Barta bounds for the 1sσ level of Be³⁺ beside an antiproton at R = 1.2

An electron in ℝ³ has H = −½Δ − 4/r_A + 1/r_B in atomic units, with A and B fixed 1.2 apart. With ξ = (r_A+r_B)/1.2 and η = (r_B−r_A)/1.2, 1sσ is f(ξ)g(η), where f has no node and g has no node. We enclose its energy E without any integral.

Bounds are rounded outwards (lower ones down, upper ones up). Gaps come from the printed bounds.

For E = −(25/18)p², 2r_Ar_B(H−E) acts on fg as the sum of
X = −(ξ²−1)∂² − 2ξ∂ + p²(ξ²−1) − 3.6ξ and Y = −(1−η²)∂² + 2η∂ + p²(1−η²) − 6η.
X's lowest eigenvalue α and Y's lowest β grow with p and cancel at 1sσ, so α + β ≥ 0 at some p proves E ≥ −(25/18)p². By Barta's inequality they lie within the ranges of Xf/f and Yg/g for positive trial functions.

From below, take p = 2.275, t = (ξ−1)/(ξ+1) in [0,1), and f = (ξ+1)^(−0.208) e^(−2.275ξ)h(t). Then Xf/f has the term (4.55×0.792 − 3.6)ξ ≥ 0.0036, and the rest is 1.1544 − 0.0433t − [t(1−t)²h″ + (1 − 11.516t + 1.416t²)h′]/h. Put h = exp(∫v dt) with v = 0.004. That makes the rest
1.1504 + 0.0028t − 0.0056t² − (2×10⁻⁵)t³,
whose turning and end values are 1.1504 at t = 0, 1.1507 at 0.25 and 1.1475 at 1. Adding the ξ term's 0.0036, α ≥ 1.151.
Put g = exp(∫v dη) with v = 2.54 − 0.158η + 0.046η². Then Yg/g = 5.1756 − 6η − 5.1756η² − (1−η²)(6.2936 − 0.7106η + 0.2586η² − 0.0145η³ + 0.0021η⁴) + 2η(2.54 − 0.158η + 0.046η²)
= −1.1180 − 0.2094η + 0.5433η² − 0.6041η³ + 0.2565η⁴ − 0.0145η⁵ + 0.0021η⁶,
whose turning and end values are 0.5120 at η = −1, −1.1470 at 0.41, −1.1461 at 0.70, −1.1462 at 0.80 and −1.1440 at 1. So β ≥ −1.148, α + β ≥ 0.003, and E ≥ −(25/18)(2.275)² ≥ −7.189. Here and below, coefficients are shown rounded, but each step and value uses the exact ones.

From above, take p = 2.262, and f = (ξ+1)^(−0.21) e^(−2.262ξ). Then Xf/f has the term (4.524×0.79 − 3.6)ξ ≤ −0.02604, and the rest is 1.1600 − 0.0441t, which runs from 1.1600 at t = 0 to 1.1159 at 1. Adding the ξ term's −0.02604, α ≤ 1.134.
Put g = exp(∫v dη) with v = 2.74 − 0.57η + 0.26η². Then Yg/g = 5.1166 − 6η − 5.1166η² − (1−η²)(6.9376 − 2.6036η + 1.7497η² − 0.2964η³ + 0.0676η⁴) + 2η(2.74 − 0.57η + 0.26η²)
= −1.8210 + 2.0836η − 1.0687η² − 1.7872η³ + 1.6821η⁴ − 0.2964η⁵ + 0.0676η⁶,
whose turning and end values are −1.1400 at η = −1, −2.8279 at −0.58, −1.1370 at 0.69, −1.1498 at 0.91 and −1.1400 at 1. So β ≤ −1.136, α + β ≤ −0.002, and E ≤ −(25/18)(2.262)² ≤ −7.106.

At p = 2.275, α's floor 1.151 becomes 1.114 without the coefficient 0.004. At p = 2.275, β's floor −1.148 becomes −6.23 without the coefficient 2.54, −1.50 without the coefficient −0.158 and −1.24 without the coefficient 0.046.

Tuning p and the polynomials in the two exponents, of the listed degrees in t and η, gives these bounds on E. It starts from a fit to the finite-difference results below. The slack is how far the floors lie under α and β at the true p.
degrees | lower | upper | gap/(−E) | slack under α, β | time
0, 0 | −30.6 | none | – | 0.04, 5 | 4 ms
0, 1 | −7.29 | −4.49 | 39% | 0.04, 0.03 | 30 ms
1, 2 | −7.19 | −6.91 | 3.9% | 0.0005, 0.006 | 60 ms
1, 3 | −7.175 | −7.129 | 0.64% | 0.0005, 0.001 | 60 ms
2, 4 | −7.1723 | −7.1641 | 0.11% | 6×10⁻⁶, 0.0004 | 70 ms
3, 6 | −7.17170 | −7.17106 | 0.0089% | <10⁻⁶, 7×10⁻⁵ | 0.1 s
4, 8 | −7.171568 | −7.171482 | 0.0012% | <10⁻⁶, 2×10⁻⁵ | 0.1 s

Finite differences, uncertified, give E ≈ −7.17154 and α = −β ≈ 1.149. At degree 3, the best Yg/g touches its floor at 0.40 (weight 0.19) and 0.89 (weight 0.81), the weights being the Lagrange multipliers of the search for the highest floor. As a distribution these have ⟨η⟩ = 0.80 and ⟨η²⟩ = 0.67, against the true 0.80 and 0.68.